Is there a gap in a qutrit chain with the moves 01 ↔ 10, 02 ↔ 20 and 12 ↔ 21?

Each site of an infinite chain has the states |0⟩, |1⟩, |2⟩, and H = Σhᵢ, where hᵢ acts on 2 consecutive sites as 2P₁ + 2P₂ + 3P₃ + P₄, with orthogonal projectors on
P₁: 3|01⟩ − |10⟩
P₂: |02⟩ + 2|20⟩
P₃: 2|12⟩ − |21⟩
P₄: the span of |11⟩, |22⟩
Bound Δ, the infimum of the positive spectrum over all finite defects and domain walls between zero-energy states.

All bounds are rounded outwards (lower ones down, upper ones up). The percentage width comes from the printed bounds, as does the percentage after “at least”, which is rounded down.

The moves conserve the counts N(1) and N(2). Up to period 3, the repeating pattern on which no term acts is 0.

Upper bounds. H maps a finite defect in such patterns only to other shapes and positions of it, and any positive level among these is at least Δ (z is the Bloch phase per step, tried at ±1). A search of hundreds of defects for low levels gave these examples:
- …000 1 000… only hops, in steps of 1. On it 5H = 10 − 3z − 3z⁻¹. At z = 1 this is 4/5.
- …000 2 000… only hops, in steps of 1. On it 5H = 10 + 4z + 4z⁻¹. At z = −1 this is 2/5.
- …000 12 000… reaches more than 1000 shapes. Keeping 3, 10, 40, 200, 1000 of them, always adding the narrowest neighbour (widths up to 3, 6, 21, 101, 501), and minimizing ⟨H²⟩/⟨H⟩, which ignores zero modes, gives Δ ≤ 0.947, 0.279, 0.273, 0.273, 0.273, the last at z = −1.

On 3 sites, h₁+h₂ splits the strings on which it acts into connected classes:
001 010 100: [[9,−3,0], [−3,10,−3], [0,−3,1]]/5, eigenvalues 0, 7/5, 13/5
002 020 200: [[2,4,0], [4,10,4], [0,4,8]]/5, eigenvalues 0, 6/5, 14/5
011 101 110: [[14,−3,0], [−3,10,−3], [0,−3,6]]/5, characteristic polynomial (x − 2)(25x² − 100x + 66), eigenvalues (10 − √34)/5, 2, (10 + √34)/5
012 021 102 120 201 210: [[21,−6,−3,0,0,0], [−6,5,0,0,4,0], [−3,0,3,4,0,0], [0,0,4,20,0,−6], [0,4,0,0,17,−3], [0,0,0,−6,−3,4]]/5, characteristic polynomial x(625x⁵ − 8750x⁴ + 43450x³ − 88575x² + 62936x − 14238), eigenvalues 0, 0.504, 0.579, 3.62, 4.49, …
022 202 220: [[7,4,0], [4,10,4], [0,4,13]]/5, characteristic polynomial (x − 2)(25x² − 100x + 59), eigenvalues (10 − √41)/5, 2, (10 + √41)/5
111 (and 1 more with this spectrum): 2
112 121 211 (and 1 more with this spectrum): [[17,−6,0], [−6,15,−6], [0,−6,8]]/5, characteristic polynomial 25x³ − 200x² + 439x − 228, eigenvalues 0.754, 2.61, 4.64

Lower bounds. Let εₘ be the least nonzero level of m consecutive terms with open ends. Terms more than 1 apart commute, so their products are ≥ 0, and ‖h‖ ≤ 3. Squaring the block and adding its translates, as Knabe did, then gives Δ ≥ (mεₘ − 3)/(m − 1), which no length below makes positive. More flexibly, a semidefinite program makes Σᵢⱼhᵢhⱼ/(m − |i − j|) − γΣhᵢ/m + Y⊗1 − 1⊗Y ≥ 0 on the block, where Y acts on the excited states of m − 1 terms, within each class of strings that they connect. Over all translates Y cancels and only distant products are missing, so H² ≥ γH and Δ ≥ γ.
m | largest matrix | εₘ ≥ | in the class of | unknowns in Y | γ | seconds
2 | 6 | 0.5037 | 012 | 5 | fails (≈ −1.2) | 0.02
3 | 12 | 0.2760 | 0012 | 47 | fails (≈ −0.0095) | 0.04
4 | 30 | 0.2051 | 00012 | 339 | 0.181 | 0.1
5 | 90 | 0.1849 | 000012 | 2417 | 0.243 | 5
6 | 210 | 0.1784 | 0000012 | – | not run | 0.2

What mattered at m = 4. Each version of that inequality is limited by a worst block state (uncertified), whose products at distance 0, 1, … add up to about the best γ, in units of its energy. With Y = 0 it has 25, 48, 22, 5% of its energy on successive terms, whereas Y forces equal shares.
version | % of its energy in the leading parts of h | products by distance | γ
Y = 0 | P₂: 65, P₃: 30, P₁: 5 | 2.303, −2.833, 0.072, 0.004 | none
no products beyond distance 1 | P₃: 35, P₁: 34, P₂: 31 | 2.349, −2.703 | none
full | P₁: 40, P₃: 36, P₂: 24 | 2.359, −2.544, 0.313, 0.053 | 0.181

So 0.243 ≤ Δ ≤ 0.273, a width of 11% of the upper bound. The level ε₆ ≤ 0.1785, with 19, 43, 25, 10, 3, <1% of its energy on successive terms, lies at least 26% below Δ: the ends put it inside the bulk gap.